Gap of an XYZ ferromagnet at its factorizing field on the triangular lattice with a site on every edge

Spins ½ sit on the triangular lattice with a site on every edge (each corner site has 6 neighbours; each edge site has 2 neighbours). H sums a term h over the bonds: P + (1/2)Q, where P projects on |↑↑⟩ − 2|↓↓⟩ and Q on the singlet. Bound the least nonzero level Δ in the limit of large tori.

All bounds are rounded outwards (lower ones down, upper ones up). The percentage width comes from the printed bounds.

In Pauli matrices, h = 3/8 − (13/40)XX′ + (3/40)YY′ + (1/8)ZZ′ − (3/20)(Z + Z′). The two uniform products of |↑⟩ ± (√2/2)|↓⟩ have zero energy, and overlap by 1/3 per site.

Upper bounds. Call one ground state's spin 0 and the orthogonal spin 1. Then h gives 01 the energy 13/20 and 11 the energy 1/5, with amplitude 3/20 for 01 ↔ 10 and −√2/5 for 01 ↔ 11. Waves of a few flips become orthogonal to both ground states on large tori. One flip spread evenly over all sites costs 3 × 4/5 = 12/5. The normalized uniform waves of one flip on corner sites, one flip on edge sites and two on bonds have the matrix [[39/10,3√3/10,−2√3/5], [3√3/10,13/10,−2/5], [−2√3/5,−2/5,41/10]], whose lowest level gives Δ ≤ 1.18. The best one-flip Bloch wave found gives Δ ≤ 1.21. Bloch waves of all configurations within 1 move of one flip (10 per cell, 0.04 s) give 1.18, and 99.1% of the best one's weight is on single flips. Allowing up to 5 moves gains nothing in the first 3 digits.

Lower bounds come from H² ≥ γH. In H², products of disjoint bonds are ≥ 0, and adjacent ones obey {h,h′} ≥ −c(h + h′), with c set by the worse parity sector of three spins:
on ↓↑↑, ↑↓↑, ↑↑↓, ↓↓↓: h + h′ = [[9,−5,0,−8], [−5,10,−5,0], [0,−5,9,−8], [−8,0,−8,32]]/20, {h,h′} = [[40,−45,89,−168], [−45,50,−45,80], [89,−45,40,−168], [−168,80,−168,512]]/400, c = 49/180
Also (1/2)h ≤ h² ≤ h. So each bond is left with γ = 1/2 − 6 × 49/180 ≈ −1.1, which proves nothing.

Knabe's argument squares the star of bonds at each site, which counts each adjacent pair once and each h² twice. The star of 6 at corner sites has gap ≥ 0.583 and the star of 2 at edge sites has gap 9/20. Then each bond is left with γ = 0.583 + 0.45 − 1, and Δ ≥ 0.033.
The hexagons of bonds have gap ≥ 0.693. Square each instead, with weight 1/2 so that no product is overcounted, correct the count of h², and pay c for the adjacent pairs left over. Then each bond is left with γ = 1 × 0.693 − 4 × 49/180 ≈ −0.40, which proves nothing.

A semidefinite program instead splits H² − γH, sharing out its nearby products and each P and Q among clusters so that every cluster's operator is ≥ 0:
clusters added | shapes so far | unknown weights | Δ ≥ | seconds
three connected sites | 2 | 4 | fails (≈ −0.91) | 0.02
a site with its neighbours and all their mutual bonds | 3 | 7 | 0.323 | 0.1
loops of 6 sites | 4 | 13 | 0.565 | 0.1
all connected sets of 4 | 7 | 34 | 0.653 | 0.2
all connected sets of 5 | 19 | 147 | 0.732 | 0.6
Without the products of disjoint bonds, the last row would give 0.342.

So 0.732 ≤ Δ ≤ 1.18, a width of 38% of the upper bound.